Conditions for an energy difference from 2-RDM bounds: 9 electrons in 7 orbitals of the radical O[C](F)[SiH3]

The radical CH₄FOSi (SMILES O[C](F)[SiH3]). Bond lengths in Å: C–Si 1.86; Si–H7 1.46. We keep 9 electrons in 7 localized ROHF/cc-pVDZ orbitals of the doublet, and freeze the other 32. Filled in the mean field: 1 = σ(C–Si), 2 = p(F), 3 = p(O), 4 = σ(Si–H7). Half filled: 5 = p(C). Empty: 6 = σ*(C–Si), 7 = σ*(Si–H7).

H = Σ h_pq E_pq + ½ Σ (pq|rs)(E_pq E_rs − δ_qr E_ps), where E_pq = a_p†a_q + b_p†b_q, and a and b annihilate up and down electrons. Our bounds are for this finite model, defined by these rounded integrals, with h_pq = h_qp, (pq|rs) = (qp|rs) = (rs|pq) and all others zero. Repulsion integrals under 10 were replaced by their mean field. All energies are in millihartree.
h11 = −3539, h22 = −3236, h33 = −3060, h44 = −2570, h55 = −3017, h66 = −2391, h77 = −1972, h12 = 7, h13 = 6, h14 = −63, h15 = −27, h16 = −323, h17 = 3, h23 = −58, h24 = −5, h25 = −64, h26 = −12, h34 = −8, h35 = −137, h36 = −10, h45 = −18, h46 = 136, h47 = −53, h56 = 53, h57 = 68, h67 = 133
(11|11) = 648, (11|22) = 294, (11|33) = 300, (11|44) = 275, (11|55) = 480, (11|66) = 466, (11|77) = 301, (22|22) = 854, (22|33) = 244, (22|44) = 148, (22|55) = 351, (22|66) = 242, (22|77) = 168, (33|33) = 702, (33|44) = 175, (33|55) = 374, (33|66) = 244, (33|77) = 180, (44|44) = 593, (44|55) = 217, (44|66) = 304, (44|77) = 492, (55|55) = 509, (55|66) = 364, (55|77) = 236, (66|66) = 407, (66|77) = 316, (77|77) = 458
(15|15) = 64, (16|16) = 96, (17|17) = 12, (25|25) = 36, (35|35) = 59, (46|46) = 18, (47|47) = 111, (56|56) = 20, (67|67) = 23
(11|16) = 102, (11|17) = −14, (11|23) = 11, (11|25) = 38, (11|35) = 60, (11|45) = 13, (11|46) = −32, (11|47) = 41, (11|57) = −15, (11|67) = −42, (22|16) = 49, (22|17) = −15, (22|23) = −12, (22|25) = −112, (22|26) = 12, (22|35) = 33, (22|46) = −10, (22|47) = 15, (22|56) = −12, (22|57) = −15, (33|16) = 50, (33|25) = 25, (33|35) = −107, (33|36) = 10, (33|46) = −15, (33|56) = −15, (33|57) = −21, (33|67) = −19, (44|16) = −35, (44|17) = 30, (44|25) = 12, (44|35) = 13, (44|45) = −20, (44|47) = −81, (44|57) = 17, (44|67) = −12, (55|15) = 27, (55|16) = 102, (55|17) = −19, (55|23) = 10, (55|25) = 36, (55|35) = 49, (55|45) = 12, (55|46) = −22, (55|47) = 22, (55|57) = −31, (55|67) = −30, (66|16) = 43, (66|25) = 25, (66|35) = 40, (66|46) = −11, (66|47) = 40, (66|67) = −16, (77|16) = −31, (77|17) = 21, (77|25) = 12, (77|35) = 17, (77|45) = −13, (77|47) = −60, (77|57) = 15
(12|15) = 11, (13|15) = 16, (15|56) = 20, (16|17) = −17, (16|25) = 13, (16|35) = 20, (16|56) = −11, (16|57) = −15, (16|67) = −11, (46|67) = 17

Let Δ be the energy of the lowest singlet with 8 electrons less that of the lowest doublet with 9, which is an ionization energy within these orbitals. The difference of two lower bounds only estimates Δ. A rigorous window takes each lower bound against the other state's upper bound, so its width is the sum of the two gaps. Which conditions narrow it? The variational 2-RDM (two-electron reduced density matrix) lower bound, or bootstrap, is a semidefinite program. Its unknowns are the one- and two-body moments (expectation values), and it minimizes ⟨H⟩ under conditions that the true state meets. The moments that it finds, the minimizer, need not be those of any state. They can be taken real, and averaged over spin rotations. For an open shell, averaging over rotations makes the program smaller but the bound weaker. We start with the sum rules ⟨N⟩ = 9, ⟨E_pq N⟩ = 9⟨E_pq⟩ and ⟨S²⟩ = ¾ for the doublet, or ⟨N⟩ = 8, ⟨E_pq N⟩ = 8⟨E_pq⟩ and ⟨S²⟩ = 0 for the singlet, and with ⟨O†O⟩ ≥ 0 for every O that removes two electrons (the P condition), adds two (Q) or moves one (G). At each step we try further conditions, going on to larger ones, up to a limit, if none gains much. We shortlist them by their results, and from that list keep for both states the cheapest that narrows the window at least half as much as the best. Where a cost differs between the states we give the larger.

For orbital 1, say, α1 = a1†a1, β1 = b1†b1, α1′ = 1 − α1, n1 = E11, m1 = 2 − n1, S1 is its spin, and z1, s1 and d1 project on zero, single and double occupation. Numbers are computed in floating point unless they are called proved. Proved bounds are rounded outwards. Unproved energies and gains can be off by 1 in their last digit, as we round them so that they add up. Working uses the printed numbers, an expectation value given without working uses the unrounded moments, and a 0 may be a small number rounded.

The upper bounds come from trial states. Their main configurations are given as the number of electrons in each orbital, with their weights rounded down.
With 9 electrons, the lowest doublet eigenvector is at −16619.586, with 2222100 98.5%, 2220102 0.73%, 0222120 0.40%, 1222110 0.14%, 1212210 0.04%, 0222111 0.02%.
With 8 electrons, the lowest singlet eigenvector is at −16336.461, with 2222000 90.8%, 2212100 3.1%, 1222010 1.4%, 2122100 1.0%, 2220002 0.71%, 2202200 0.62%.
They put Δ at 283.125.

Step 1. P, Q and G leave gaps of 2.228 and 2.441. So the difference of the two lower bounds has an error of −0.213, and the window on Δ has width 4.669.

We look at the doublet. We show a few of the moments, rounded, in units of 10⁻⁴. We mostly pick ones that differ a lot from the trial state's, or that a test below depends on.
moment | meaning | trial state | minimizer
z4 | σ(Si–H7) empty | 76 | 82
m1m4 | holes in σ(C–Si) times holes in σ(Si–H7) | 2 | 128
m4n6 | holes in σ(Si–H7) times electrons in σ*(C–Si) | 6 | 131
n6n7 | electrons in σ*(C–Si) times electrons in σ*(Si–H7) | 6 | 116
S4·S5 | spin correlation of σ(Si–H7) and p(C) | 0 | 29
E61 | an electron from σ(C–Si) to σ*(C–Si) | −99 | −115
E61² | a pair from σ(C–Si) to σ*(C–Si) | −1273 | −1367
Against the trial state, the minimizer changes the terms of H that move no electrons by +2.83. Among the others, it saves most on moving an electron from σ(C–Si) to σ*(C–Si) (−1.33), then a pair from σ(C–Si) to σ*(C–Si) (−0.91), then two electrons from σ(C–Si) and p(C) to σ*(C–Si) and σ*(Si–H7) (−0.75).

To find the numbered tests, we scan thousands of simple inequalities at the minimizer, and pick a few that it breaks, favouring short ones with a large estimated gain.

(1) W = S2·S4 − S4·S5 vanishes unless σ(Si–H7) has an unpaired electron. If only orbital 2 has one too, W ≥ −¾, and if only 5 has, W ≥ −¼. If both have, W is 0 in the quartet and ±½√3 in the doublets. So, rounding down, W ≥ −⅞ s4.
⟨⅞ s4 + S2·S4 − S4·S5⟩ = ⅞(1) + 0 − 29 ≈ −28.1, which is impossible. The trial state gives 1.1.

We look at the singlet.
moment | meaning | trial state | minimizer
d7 | σ*(Si–H7) doubly occupied | 77 | 80
m1m4 | holes in σ(C–Si) times holes in σ(Si–H7) | 8 | 137
m1n6 | holes in σ(C–Si) times electrons in σ*(C–Si) | 223 | 306
n5n7 | electrons in p(C) times electrons in σ*(Si–H7) | 12 | 144
E61² | a pair from σ(C–Si) to σ*(C–Si) | −799 | −979
Against the trial state, the minimizer changes the terms of H that move no electrons by +3.81. Among the others, it saves most on moving a pair from σ(C–Si) to σ*(C–Si) (−1.73), then an electron from p(O) to p(C) (−0.65), then a pair from σ(Si–H7) to σ*(C–Si) (−0.54).

Erdahl's T2 condition is ⟨O†O + OO†⟩ ≥ 0 for any sum O of products of a creator followed by two annihilators. The three-body terms cancel.
(2) This tests the amplitude for moving an electron from σ(C–Si) to σ(Si–H7) with the T2 operators u = b7†a4a7, v = b7†a1a7 and w = b1†a4a7, writing (u,v) for ⟨u†v + vu†⟩.
(u,u) = ⟨α4α7β7′ + α4′α7′β7⟩ = ⟨½ n7 − d7 + ⅔ S4·S7⟩ = ½(190) − 80 + ⅔(−17) ≈ 3.7
(v,v) = ⟨α1α7β7′ + α1′α7′β7⟩ = ⟨½ n7 − d7 + ⅔ S1·S7⟩ = ½(190) − 80 + ⅔(−5) ≈ 11.7
(w,w) = ⟨β1′α4α7 + β1α4′α7′⟩ = ⟨½ m4 − ¼ m1m4 + ¼ m1n7 − ¼ m4n7 + ⅓ S1·S4 + ⅓ S1·S7 + ⅓ S4·S7⟩ = ½(267) − ¼(137) + ¼(93) − ¼(345) + ⅓(−1) + ⅓(−5) + ⅓(−17) ≈ 28.6
(u,v) = ⟨a4†a1α7 − a4†a1β7⟩ = ⟨−⅙ E41n7 − ⅓ E71E47⟩ = −⅙(14) − ⅓(−28) = 7
(u,w) = ⟨b7†b1α4′ − b7†b1α7⟩ = ⟨−½ E71n7 + ⅓ E71m4 − ⅙ E74E41⟩ = −½(5) + ⅓(25) − ⅙(8) = 4.5
(v,w) = ⟨−a4†b7†b1a1⟩ = ⟨−½ E41E71⟩ = −½(19) = −9.5
For O = 3u − 2v − w, (O,O) = 9(3.7) + 4(11.7) + 28.6 − 12(7) − 6(4.5) + 4(−9.5) ≈ −40, which is impossible. The trial state gives 31.

(3) An odd number of electrons in σ(C–Si), p(C) and σ*(C–Si) leaves a net spin. With Y = m1 − n5 − n6 + 1 and T = S1 + S5 + S6, Y + 2Tz is odd, so its square is at least 1, and averaging over rotations gives 3Y² + 4T² ≥ 3.
⟨Y²⟩ = ⟨1 + 3 m1 − n5 − n6 + 2 z1 + 2 d5 + 2 d6 − 2 m1n5 − 2 m1n6 + 2 n5n6⟩ = 10000 + 3(326) − 756 − 271 + 2(62) + 2(120) + 2(36) − 2(256) − 2(306) + 2(94) = 9451
⟨T²⟩ = ⟨¾ s1 + ¾ s5 + ¾ s6 + 2 S1·S5 + 2 S1·S6 + 2 S5·S6⟩ = ¾(202) + ¾(516) + ¾(200) + 2(−38) + 2(−106) + 2(−3) = 394.5
⟨3Y² + 4T² − 3⟩ = 3(9451) + 4(394.5) − 30000 = −69, which is impossible. The trial state gives 104. Mixing in 69/173 ≈ 40% of the trial state would repair it, so alone it can close at most that much of the gap.

T1 is like T2, but for products of three annihilators. T2′ extends T2 by letting each of its two squares add its own single annihilators, on any of the same orbitals, to O. Braces limit O to some orbitals. Three sets in braces give the orbitals for each of O's three factors. Doublet or quartet limits O to that spin.
A condition's cost is its number of Lagrange multipliers: one for an equation or inequality, and r(r + 1)/2 for each spin block with r rows, which makes 3724 for P, Q and G. Its gain is the rise in the bound when we add it and solve again.
To search for good orbitals for a type of condition, we estimate the gains of many choices for one state, solve with up to three of the most promising, and list the best for that state. Other candidates may just take the orbitals of a numbered test. In all we solve with 17 conditions, and list 9.
condition | cost | doublet's gain | singlet's gain | error | width
(3) alone | 1 | 0.031 | 0.009 | −0.235 | 4.629
(3) for every choice of orbitals | 35 | 0.031 | 0.009 | −0.235 | 4.629
(1) for every choice of orbitals | 210 | 0.060 | 0.000 | −0.273 | 4.609
(2) for every choice of orbitals | 210 | 0.009 | 0.023 | −0.199 | 4.637
T1 on {1,5,6,7} | 220 | 0.919 | 0.226 | −0.906 | 3.524
T1 on {1,4,5,6} | 220 | 0.697 | 0.471 | −0.439 | 3.501
quartet T2 on {1,4,6,7} | 300 | 0.392 | 0.347 | −0.258 | 3.930
T2′ on {1,5,6} | 606 | 0.814 | 0.112 | −0.915 | 3.743
T2 on {1,2,3}†{5,6}{1,5,6,7} | 786 | 0.042 | 0.268 | +0.013 | 4.359
We keep T1 on {1,4,5,6}, and the gaps become 1.531 and 1.970. The window is narrower, but the two errors cancel less well than before.

Step 2. The singlet has the larger gap.
moment | meaning | trial state | minimizer
d7 | σ*(Si–H7) doubly occupied | 77 | 81
m4n5 | holes in σ(Si–H7) times electrons in p(C) | 31 | 187
n5n7 | electrons in p(C) times electrons in σ*(Si–H7) | 12 | 170
E61² | a pair from σ(C–Si) to σ*(C–Si) | −799 | −924
E64E76 | electrons from σ(Si–H7) to σ*(C–Si) and from σ*(C–Si) to σ*(Si–H7) | −15 | −32

The negative eigenvalues of the whole T1 matrix, over spin orbitals, add up to −559 in those units, with most weight on products of the orbitals 156 (11%), 467 (11%), 155 (7%) and 347 (7%). Those of T2 add up to −3397, led by 1†15 (2%), 1†47 (2%), 3†16 (2%) and 1†26 (2%).

(4) This tests the amplitude for moving an electron from σ(C–Si) to σ(Si–H7) with the T2 operators u = b7†a4a7, v = b7†a1a7 and w = b6†a6a7.
(u,u) = ⟨α4α7β7′ + α4′α7′β7⟩ = ⟨½ n7 − d7 + ⅔ S4·S7⟩ = ½(192) − 81 + ⅔(−16) ≈ 4.3
(v,v) = ⟨α1α7β7′ + α1′α7′β7⟩ = ⟨½ n7 − d7 + ⅔ S1·S7⟩ = ½(192) − 81 + ⅔(−4) ≈ 12.3
(w,w) = ⟨α6β6′α7 + α6′β6α7′⟩ = ⟨½ n6 − d6 + ⅔ S6·S7⟩ = ½(264) − 28 + ⅔(−1) ≈ 103
(u,v) = ⟨a4†a1α7 − a4†a1β7⟩ = ⟨−⅙ E41n7 − ⅓ E71E47⟩ = −⅙(14) − ⅓(−29) ≈ 7.3
(u,w) = ⟨−a6†b7†b6a4⟩ = ⟨−⅙ E74n6 − ⅓ E64E76⟩ = −⅙(2) − ⅓(−32) ≈ 10.3
(v,w) = ⟨−a6†b7†b6a1⟩ = ⟨−⅙ E71n6 − ⅓ E61E76⟩ = −⅙(34) − ⅓(17) ≈ −11.3
For O = 7u − 4v − w, (O,O) = 49(4.3) + 16(12.3) + 103 − 56(7.3) − 14(10.3) + 8(−11.3) ≈ −133, which is impossible. The trial state gives 92. So alone it can close at most 133/225 ≈ 59% of the gap.

We can ask that a few orbitals have a positive reduced density matrix, with only the electron numbers and spins that the other orbitals can complete. Its higher moments are new unknowns, shared with any other condition on those orbitals.
We solve with 14 conditions, and list 7.
condition | cost | doublet's gain | singlet's gain | error | width
(4) alone | 1 | 0.000 | 0.015 | −0.424 | 3.486
(4) with any coefficients | 6 | 0.000 | 0.015 | −0.424 | 3.486
T1 on {1,4,6,7} | 220 | 0.426 | 0.179 | −0.686 | 2.896
quartet T2 on {1,5,6,7} | 300 | 0.586 | 0.104 | −0.921 | 2.811
quartet T2 on {1,4,5,7} | 300 | 0.173 | 0.183 | −0.429 | 3.145
density matrices of {1,3,6}, {1,4,7} and {4,5,7} | 315 | 0.576 | 0.415 | −0.600 | 2.510
T2′ on {4,7}†{1,4,7}{1,4,6,7} | 819 | 0.190 | 0.166 | −0.463 | 3.145
We keep T1 on {1,4,6,7}, and the gaps become 1.105 and 1.791. The window is narrower, but the two errors cancel less well than before.

Step 3. The singlet has the larger gap.
moment | meaning | trial state | minimizer
m1m4 | holes in σ(C–Si) times holes in σ(Si–H7) | 8 | 122
m4n5 | holes in σ(Si–H7) times electrons in p(C) | 31 | 181
n5n7 | electrons in p(C) times electrons in σ*(Si–H7) | 12 | 160
E53 | an electron from p(O) to p(C) | 2219 | 2240
E61² | a pair from σ(C–Si) to σ*(C–Si) | −799 | −930

We solve with 26 conditions, and list 9.
condition | cost | doublet's gain | singlet's gain | error | width
T2′ on {1,2} | 81 | 0.000 | 0.000 | −0.686 | 2.896
T2 on {1,4,5}†{7}{1,4,5} | 216 | 0.050 | 0.066 | −0.670 | 2.780
T1 on {4,5,6,7} | 220 | 0.179 | 0.139 | −0.726 | 2.578
quartet T2 on {1,4,5,7} | 300 | 0.055 | 0.161 | −0.580 | 2.680
T2 on {1,6}†{1,5,7}{4,5,6} | 731 | 0.386 | 0.066 | −1.006 | 2.444
T1 on {1,4,5,6,7} | 875 | 0.478 | 0.672 | −0.492 | 1.746
density matrix of {1,4,5,7} | 902 | 0.437 | 0.700 | −0.423 | 1.759
quartet T2 on {1,4,5,6,7} | 1275 | 0.542 | 0.576 | −0.652 | 1.778
quartet T2 on {1,2,3,4}†{1,4,5,6,7}{3,4,5,6,7} | 1830 | 0.054 | 0.355 | −0.385 | 2.487
We keep T1 on {1,4,5,6,7}, and the gaps become 0.627 and 1.119.

Step 4. The singlet has the larger gap.
moment | meaning | trial state | minimizer
m1m4 | holes in σ(C–Si) times holes in σ(Si–H7) | 8 | 83
m4n5 | holes in σ(Si–H7) times electrons in p(C) | 31 | 183
n5n7 | electrons in p(C) times electrons in σ*(Si–H7) | 12 | 157
E53 | an electron from p(O) to p(C) | 2219 | 2241
E61² | a pair from σ(C–Si) to σ*(C–Si) | −799 | −903

We solve with 22 conditions, and list 9.
condition | cost | doublet's gain | singlet's gain | error | width
T1 on {1,2,3,5} | 220 | 0.000 | 0.026 | −0.466 | 1.720
T2 on {1,3}†{1,6}{1,3,5,7} | 570 | 0.000 | 0.072 | −0.420 | 1.674
density matrix of {1,3,5,6} | 902 | 0.270 | 0.227 | −0.535 | 1.249
quartet T2 on {1,2,3,6,7} | 1275 | 0.000 | 0.188 | −0.304 | 1.558
T2′ on {1,3}†{2,3,5}{1,5,6,7} | 1964 | 0.005 | 0.249 | −0.248 | 1.492
T2′ on {1,2,4,5,6,7}†{1,6}{1,5,6} | 2001 | 0.239 | 0.011 | −0.720 | 1.496
T1 on {1,2,3,5,6,7} | 2695 | 0.106 | 0.466 | −0.132 | 1.174
T2 on {1,2,3}†{1,2,3}{2,3,5,6,7} | 3747 | 0.000 | 0.218 | −0.274 | 1.528
T2′ on {1,2,3,5}†{3,5,6}{1,2,3,5,6} | 5131 | 0.095 | 0.206 | −0.381 | 1.445
We keep the density matrix of {1,3,5,6}, and the gaps become 0.357 and 0.892.

Step 5. The singlet has the larger gap.
moment | meaning | trial state | minimizer
m2m4 | holes in p(F) times holes in σ(Si–H7) | 3 | 65
m4n5 | holes in σ(Si–H7) times electrons in p(C) | 31 | 163
n5n7 | electrons in p(C) times electrons in σ*(Si–H7) | 12 | 134
E53 | an electron from p(O) to p(C) | 2219 | 2235
E71 | an electron from σ(C–Si) to σ*(Si–H7) | −341 | −372

We solve with 17 conditions, and list 9.
condition | cost | doublet's gain | singlet's gain | error | width
density matrices of {2,3,4}, {2,3,7}, {2,4,7} and {4,5,7} | 420 | 0.010 | 0.111 | −0.434 | 1.128
density matrix of {4,5,6,7} | 902 | 0.111 | 0.232 | −0.414 | 0.906
T2 on {2,3}†{1,2,3}{1,5,6,7} | 1334 | 0.000 | 0.074 | −0.461 | 1.175
T1 on {1,2,3,5,6,7} | 2695 | 0.017 | 0.282 | −0.270 | 0.950
T2′ on {1,5,6,7} | 2928 | 0.113 | 0.081 | −0.567 | 1.055
T2′ on {1,2,3}†{1,6,7}{2,3,5,6} | 3882 | 0.003 | 0.173 | −0.365 | 1.073
all of T1 | 6958 | 0.079 | 0.424 | −0.190 | 0.746
T2′ on {1,2,3,5,7}†{1,6,7}{2,3,4,5} | 10875 | 0.014 | 0.263 | −0.286 | 0.972
T2 on {1,2,3,5,7}†{1,2,6,7}{2,3,5,6} | 12015 | 0.033 | 0.263 | −0.305 | 0.953
We keep the density matrix of {4,5,6,7}, and the gaps become 0.246 and 0.660.

Step 6. The singlet has the larger gap.
moment | meaning | trial state | minimizer
m1m4 | holes in σ(C–Si) times holes in σ(Si–H7) | 8 | 27
m2n6 | holes in p(F) times electrons in σ*(C–Si) | 3 | 20
n5n6 | electrons in p(C) times electrons in σ*(C–Si) | 12 | 43
E53 | an electron from p(O) to p(C) | 2219 | 2231
E71 | an electron from σ(C–Si) to σ*(Si–H7) | −341 | −376

We solve with 7 conditions, and list 5.
condition | cost | doublet's gain | singlet's gain | error | width
quartet T2 on {1,4,5,6,7} | 1275 | 0.016 | 0.122 | −0.308 | 0.768
all of T1 | 6958 | 0.044 | 0.296 | −0.162 | 0.566
T2′ on {1,4,5,6,7} | 10455 | 0.164 | 0.299 | −0.279 | 0.443
quartet T2 | 10878 | 0.037 | 0.375 | −0.076 | 0.494
T2′ on {1,2,3,4,5,6}†{1,2,3,5}{1,3,5,6} | 13155 | 0.010 | 0.176 | −0.248 | 0.720
We keep all of T1, and the gaps become 0.202 and 0.364.

For comparison, P, Q and G would leave 0.427 and 0.492 with all of T1 at a cost of 6958, or 0.017 and 0.022 with all of T2′ at a cost of 74781.

For the member of the multiplet with Sz = S, which S₊ annihilates, instead of the average over rotations, P, Q and G alone would cost 10675 and leave an energy gap of 0.659 for the doublet.

For the conditions that we kept, the Lagrange multipliers write H as a constant plus terms with nonnegative expectation values (a sum-of-squares certificate, too long to print). Rounding them and the trial states, checking in exact arithmetic and rounding the result outwards proves −16619.789 ≤ E(doublet) ≤ −16619.585 and −16336.825 ≤ E(singlet) ≤ −16336.460.
So 282.760 ≤ Δ ≤ 283.329.